Klein–Gordon levels of a spinless particle in the soft-core Coulomb potential, from both sides

In the continuum in two dimensions (ħ = c = 1, unit mass), (E − V)²ψ = (1 − ∇²)ψ with V = −0.4/√(r² + 25). Bound the lowest positive E for m = 0, |m| = 1 and |m| = 2. Errors are relative to the binding energy 1 − E.

Bounds are rounded outwards (lower ones down, upper ones up). Errors come from the printed numbers.

In each sector, and for any φ(r), completing a square gives 1 − ∇² ≥ M = 1 + φ′ + (2|m| + 1)φ/r − φ². A solution needs (E − V)² ≥ M somewhere, and V ≤ 0, so E ≥ inf L with L = V + √M. From above, a trial energy E < 1 is at or above the level once ⟨(E − V)²⟩ ≥ 1 + ⟨p²⟩ in some state, so any reduced radial function u gives E ≤ ⟨V⟩ + √(1 + ⟨p²⟩ − ⟨V²⟩ + ⟨V⟩²). From a simple start, and with coefficients from convex optimization, each step adds the term that does best and can be rounded and proved in interval arithmetic, with near ties going to the shorter formula. A few of the others, picked by rank, are compared with it, using unrounded and uncertified optima. The tables give L at a few radii, the lower bound's error, and the time to round and prove it. Errors are measured from the middle of a validated node count's interval.

Take m = 0.
1. With φ = 0.15, M = 0.15/r + 0.9775 and L ≥ 0.9445, tightest at r ≈ 3.5.
2. Adding e^(−0.2r) removes 93% of the error. That gain would be 97% as large with r/(100 + r²) and 36% with r/√(4 + r²). With φ = 0.24 − 0.24e^(−0.2r), M = 0.24/r + 0.9424 − 0.24e^(−0.2r)/r + 0.1632e^(−0.2r) − 0.0576e^(−0.4r) and L ≥ 0.95584, tightest at r ≈ 4.9.
3. Adding r/(4 + r²) removes 89% of the error. That gain would be 96% as large with r e^(−0.5r) and 48% with r e^(−0.2r). With φ = 0.2429 − 0.2429e^(−0.2r) − 0.0348r/(4 + r²), M = 0.2429/r + 0.94099959 − 0.2429e^(−0.2r)/r + 0.16658082e^(−0.2r) − 0.05900041e^(−0.4r) − 0.0696/(4 + r²) + 0.01690584r/(4 + r²) − 0.01690584r e^(−0.2r)/(4 + r²) + 0.06838896r²/(4 + r²)² and L ≥ 0.956581, tightest at r ≈ 0.93, 4.7 and 8.5.
A node count gives 0.95667600 < E < 0.95667601.
step | L(0.6) | L(2.4) | L(5.1) | L(9.1) | L(20) | error | time
1 | 1.0285 | 0.9477 | 0.9474 | 0.9585 | 0.9731 | 28% | 20 ms
2 | 0.96320 | 0.95718 | 0.95585 | 0.95618 | 0.95894 | 1.9% | 0.3 s
3 | 0.956767 | 0.956789 | 0.956586 | 0.956586 | 0.95874 | 0.22% | 0.2 s
u = √r e^(−0.15r) has ⟨p²⟩ = 9/400 = 0.0225, ⟨V⟩ ≈ −0.05258 and ⟨V²⟩ ≈ 0.00306, so the root is about 1.01104 and E ≤ 0.9585 (4.2%). u = √r e^(−0.273√(r² + 64)) has ⟨p²⟩ ≈ 0.02381125723, ⟨V⟩ ≈ −0.05504893529 and ⟨V²⟩ ≈ 0.00323851477, so the root is about 1.01173273533 and E ≤ 0.9566839 (0.018%). The Schrödinger level, near 0.956850 with its rest mass, is too high by about 0.40%.

Take |m| = 1. As V ≥ −0.4/r, N = ½ + √(1 − 0.16) ≈ 1.41652 gives E ≥ N/√(N² + 0.16) ≥ 0.9623 (71%).
1. With φ = 0.17, M = 0.51/r + 0.9711 and L ≥ 0.9748, tightest at r ≈ 8.3.
2. Adding e^(−0.2r) removes 95% of the error. That gain would be 91% as large with r/√(100 + r²). With φ = 0.184 − 0.183e^(−0.2r), M = 0.552/r + 0.966144 − 0.549e^(−0.2r)/r + 0.103944e^(−0.2r) − 0.033489e^(−0.4r) and L ≥ 0.97776, tightest at r ≈ 5.2 and 13.
A node count gives 0.97791616 < E < 0.97791617.
step | L(3) | L(6.5) | L(11) | L(17) | L(30) | error | time
1 | 0.9996 | 0.9757 | 0.9756 | 0.9780 | 0.9809 | 14% | 20 ms
2 | 0.97862 | 0.97781 | 0.97779 | 0.97791 | 0.97920 | 0.71% | 60 ms
u = r^(3/2) e^(−0.16r) has ⟨p²⟩ = 16/625 = 0.0256, ⟨V⟩ ≈ −0.034347 and ⟨V²⟩ ≈ 0.001365, so the root is about 1.012628 and E ≤ 0.97829 (1.7%). u = r^(3/2) e^(−0.203√(r² + 64)) has ⟨p²⟩ ≈ 0.02574195, ⟨V⟩ ≈ −0.03479206 and ⟨V²⟩ ≈ 0.00136163, so the root is about 1.01271457 and E ≤ 0.9779226 (0.029%).

Take |m| = 2. As V ≥ −0.4/r, N = ½ + √(4 − 0.16) ≈ 2.45959 gives E ≥ N/√(N² + 0.16) ≥ 0.9870 (15%).
1. With φ = 0.144, M = 0.72/r + 0.979264 and L ≥ 0.98817, tightest at r ≈ 18.
2. Adding r e^(−0.2r) removes 76% of the error. That gain would be 97% as large with e^(−0.2r). With φ = 0.1445 − 0.0117r e^(−0.2r), M = 0.7225/r + 0.97911975 − 0.0702e^(−0.2r) + 0.0057213r e^(−0.2r) − 0.00013689r²e^(−0.4r) and L ≥ 0.98855, tightest at r ≈ 12 and 26.
3. Adding r/√(25 + r²) removes 75% of the error. That gain would be 95% as large with r e^(−0.5r). With φ = 0.00003 − 0.0056r e^(−0.2r) + 0.14473r/√(25 + r²), φ′ + 5φ/r = 0.00015/r + 0.00112(r − 30)e^(−0.2r) + 0.72365(30 + r²)/(25 + r²)^(3/2) and L ≥ 0.988642, tightest at r ≈ 9.8 and 23.
A node count gives 0.988671980 < E < 0.988671981.
step | L(7) | L(13) | L(20) | L(30) | L(50) | error | time
1 | 0.99375 | 0.98846 | 0.98820 | 0.98848 | 0.98887 | 4.4% | 20 ms
2 | 0.99008 | 0.98857 | 0.98858 | 0.98857 | 0.98882 | 1.1% | 70 ms
3 | 0.988770 | 0.988664 | 0.988648 | 0.988675 | 0.988879 | 0.26% | 0.1 s
u = r^(5/2) e^(−0.14r) has ⟨p²⟩ = 0.0196, ⟨V⟩ ≈ −0.0209971 and ⟨V²⟩ ≈ 0.0005153, so the root is about 1.0097156 and E ≤ 0.988719 (0.42%). u = r^2.82 e^(−0.154r) has ⟨p²⟩ ≈ 0.018704842, ⟨V⟩ ≈ −0.020604854 and ⟨V²⟩ ≈ 0.000489329, so the root is about 1.009277005 and E ≤ 0.98867216 (0.0016%).

Without the node counts, the best bounds above put the steps from one of these levels to the next between 0.02107 and 0.02135, and between 0.01071 and 0.01092.